Magnetization steps of spins 1/2 on a sawtooth chain of 5 triangles

All 11 sites have spin s = 1/2. H = Σ J Sᵢ·Sⱼ over 15 bonds:
J = 3 on 1–2, 2–3, 3–4, 4–5, 5–6, 6–7, 7–8, 8–9, 9–10, 10–11
J = 1 on 1–3, 3–5, 5–7, 7–9, 9–11
Bound the lowest energy E(S) of each total spin. With M the total Sᶻ, which M are provably the ground state's in H − hM?

Bounds on E(S) are rounded outwards (lower ones down, upper ones up), and the largest ε is rounded up. Gaps, steps and percentages come from the printed numbers.

The polarized state has E(11/2) = 10×0.75 + 5×0.25 = 8.75. A magnon Σ uᵢS⁻ᵢ lowers this by ε if εuᵢ = Σⱼ J sⱼ(uᵢ − uⱼ). Here Σⱼ J sⱼ is 2 on {1,11}, 3 on {2,4,6,8,10} and 4 on {3,5,7,9}, which leads to ε(ε⁵ − (33/2)ε⁴ + (195/2)ε³ − (485/2)ε² + (3525/16)ε − 1125/32)(ε⁵ − (37/2)ε⁴ + (255/2)ε³ − 399ε² + (8685/16)ε − 7425/32) = 0. The largest ε is just under 5.9535. Magnons are bosons whose hard cores and SᶻSᶻ repulsion (J > 0) only raise the energy, so E(11/2 − k) ≥ 8.75 − 5.9535k, and ε is the saturation field.

For S = 5/2, split H − (19/4)M into solvable pieces, whose minima add up to a lower bound. S(A) sums the spins on the sites A, and a ⊗ b → c gives the sizes of two spins and of their sum. M′ is a piece's own M:
  2 S₁·S₂ − 2M′ is least at 1/2 ⊗ 1/2 → 0: 2×(−3/4) − 2×0 = −3/2; likewise S₁₀·S₁₁
  (7/8) S₂·S₃ − (7/8)M′ is least at 1/2 ⊗ 1/2 → 0: (7/8)×(−3/4) − (7/8)×0 = −21/32; likewise S₉·S₁₀
  (7/8) S₃·S₄ − (7/8)M′ is least at 1/2 ⊗ 1/2 → 0: (7/8)×(−3/4) − (7/8)×0 = −21/32; likewise S₈·S₉
  (5/4) S₄·S₅ − (5/4)M′ is least at 1/2 ⊗ 1/2 → 0: (5/4)×(−3/4) − (5/4)×0 = −15/16; likewise S₇·S₈
  (5/4) S₅·S₆ − (5/4)M′ is least at 1/2 ⊗ 1/2 → 0: (5/4)×(−3/4) − (5/4)×0 = −15/16; likewise S₆·S₇
  (9/8) S₃·S(2,4) − (3/8)M′ is least at 1/2 ⊗ 1 → 1/2: (9/8)×(−1) − (3/8)×(1/2) = −21/16; likewise S₉·S(8,10)
  (3/4) S₅·S(4,6) − (9/8)M′ is least at 1/2 ⊗ 1 → 1/2: (3/4)×(−1) − (9/8)×(1/2) = −21/16; likewise S₇·S(6,8)
  (1/2) S(1,2,3)² − (3/2)M′ is least at spin 1/2: (1/2)×(3/4) − (3/2)×(1/2) = −3/8; likewise S(9,10,11)²
  (1/2) S(3,4,5)² − (9/8)M′ is least at spin 1/2: (1/2)×(3/4) − (9/8)×(1/2) = −3/16; likewise S(7,8,9)²
  (1/2) S(5,6,7)² is least at spin 1/2: (1/2)×(3/4) = 3/8
Bonds in several pieces get their full J: 2 + 1 = 3 on 1–2; 9/8 + 1 + 7/8 = 3 on 2–3, 3–4; 5/4 + 1 + 3/4 = 3 on 4–5, 5–6 (and bonds equivalent by symmetry). The pieces' fields total 2 + 3/2 = 7/2 on 1, 11; 2 + 3/2 + 7/8 + 3/8 = 19/4 on 2, 10; 3/2 + 9/8 + 2×7/8 + 3/8 = 19/4 on 3, 9; 5/4 + 2×9/8 + 7/8 + 3/8 = 19/4 on 4, 8; 2×5/4 + 2×9/8 = 19/4 on 5, 6, 7. The field missing on single spins costs at most 2×(5/4)×(1/2) = 5/4. Subtract the squares' s(s+1) terms, 45/8. The sum is −2×3/2 − 2×21/32 − 2×21/32 − 2×15/16 − 2×15/16 − 2×21/16 − 2×21/16 − 2×3/8 − 2×3/16 + 3/8 − 5/4 − 45/8 = −89/4, so at M = S, E(S) ≥ −89/4 + (19/4)S.

A moment bound minimizes ⟨H⟩ requiring only ⟨O†O⟩ ≥ 0 for spin polynomials O of a given degree (at degree 3, scalars and vectors on connected sites), and that S² acts as S(S+1) in the moments used. From degree 2 it also uses two facts about a sector's lowest state: ⟨[H, Sᵢ·Sⱼ×Sₖ]⟩ = 0, and ⟨[O, [H, O]]⟩ ≥ 0 for O = Σ c Sᵢ·Sⱼ. At S = 5/2 the sizes are 30 (<0.1 s), 540 (0.6 s) and 1176 (1 s) moments. Certified bounds on E(S), with the pieces retuned for each S:
S | multiplets | magnons ≥ | pieces ≥ | degree 1 ≥ | degree 2 ≥ | degree 3 ≥ | trial ≤
9/2 | 10 | 2.796 | 2.250 | −7.706 | 2.702 | 2.796 | 2.797
7/2 | 44 | −3.157 | −4.250 | −12.035 | −3.093 | −2.953 | −2.941
5/2 | 110 | −9.111 | −10.375 | −15.316 | −8.026 | −7.874 | −7.856
3/2 | 165 | −15.064 | −13.750 | −17.550 | −11.336 | −11.245 | −11.227
1/2 | 132 | −21.018 | −13.750 | −18.751 | −12.929 | −12.929 | −12.928

Relative to the spectrum's width, about 8.75 + 12.928 = 21.678, the worst gaps to the trial energies are 37% for magnons (at S = 1/2), 12% for pieces (at S = 3/2), 48% for degree 1 (at S = 9/2), 0.78% for degree 2 (at S = 5/2) and 0.083% for degree 3 (at S = 3/2).

M = S is lowest wherever its trial energy − hS is below the lower bound − hS′ of every other spin S′. That proves these steps below saturation:
  M = 1/2 between h = 0 and −11.245 + 12.928 = 1.683
  M = 3/2 between h = −11.227 + 12.929 = 1.702 and −7.874 + 11.227 = 3.353
  M = 5/2 between h = −7.856 + 11.245 = 3.389 and −2.953 + 7.856 = 4.903
  M = 7/2 between h = −2.941 + 7.874 = 4.933 and 2.796 + 2.941 = 5.737
  M = 9/2 between h = 2.797 + 2.953 = 5.75 and 8.75 − 2.797 = 5.953
The widest of these, at 1/11 of the full M, spans 28% of the saturation field.